The best order of 5 unequal parallel dipoles in a quartic well

5 classical particles move on the x axis: 3 of kind A (moment q = 1, trap energy 0.25x⁴) and 2 of kind B (moment q = 4, trap energy x⁴). A pair at distance r adds qq′/r³. Find the order in the ground state, and enclose its energy E₀.

Bounds, including the cost of other orders, are rounded outwards (lower ones down, upper ones up), and the closest rival's energy down and its slack up. Percentages come from the printed bounds.

In a fixed order each pair energy is convex in x′ − x, so it lies above its tangent at trial positions, a constant force 3qq′/r⁴. The particles then decouple. With G the net force on one from the others, minimizing qx⁴/4 − Gx gives E ≥ E_trial − Σ [qx⁴/4 − Gx + ¾(G⁴/q)^(1/3)] for that whole order. Take ABABA at −2.1, −1.03, 0, 1.03, 2.1. For each later particle, a row gives the distance, the pair energy and the force on that particle.
A₁ | 1.07, 3.2652, 9.155 | 2.1, 0.108, 0.154 | 3.13, 0.1304, 0.125 | 4.2, 0.0135, 0.01
B₂ | 1.03, 3.6606, 10.662 | 2.06, 1.8303, 2.665 | 3.13, 0.1304, 0.125
A₃ | 1.03, 3.6606, 10.662 | 2.1, 0.108, 0.154
B₄ | 1.07, 3.2652, 9.155
particle | G | qx³ | slack
A₁ | −9.444 | −9.261 | 0.0013
B₂ | −4.297 | −4.371 | 0.00022
A₃ | 0 | 0 | 0
B₄ | 4.297 | 4.371 | 0.00022
A₅ | 9.444 | 9.261 | 0.0013
The rows' pair energies sum to 3.5171 + 5.6213 + 3.7686 + 3.2652, and the trap adds 11.9751. The minimum for ABABA is therefore in [28.1442, 28.1473].

trial for ABABA | lower | upper | gap/E₀
equal spacing 1.1 from −2.2, matched to the equilibrium | 27.4 | 28.6 | 4.3%
equilibrium rounded to 0.1 | 27.56 | 28.24 | 2.4%
equilibrium rounded to 0.01 | 28.1442 | 28.1473 | 0.011%
equilibrium rounded to 0.001 | 28.14633 | 28.14650 | 0.00060%

The closest rival, AABBA, taken at −2.17, −1.41, −0.39, 1.01, 2.09, has the unbalanced forces −0.096, 0.339, −0.293, 0.02, 0.037, so it can't go below its energy less its slack, 28.833 − 0.030 = 28.803. Certifying all 6 orders (up to reflection) at their equilibria, in interval arithmetic, took 0.01 s.
rank | order | spacings | E, at least
1 | ABABA | 1.07, 1.03, 1.03, 1.07 | 28.14647
2 | AABBA | 0.76, 1.02, 1.40, 1.08 | 28.832
3 | AABAB | 0.75, 0.99, 1.01, 1.01 | 30.28
4 | ABAAB | 1.05, 0.98, 0.71, 0.98 | 30.40
5 | AAABB | 0.74, 0.71, 0.99, 1.35 | 31.26
6 | BAAAB | 0.95, 0.68, 0.68, 0.95 | 33.27
The first equilibrium's energy is at most 28.14648. So 28.14647 ≤ E₀ ≤ 28.14648, and the ground state is ABABA. Any inequivalent order costs at least 0.68 more, about 2.4% of E₀.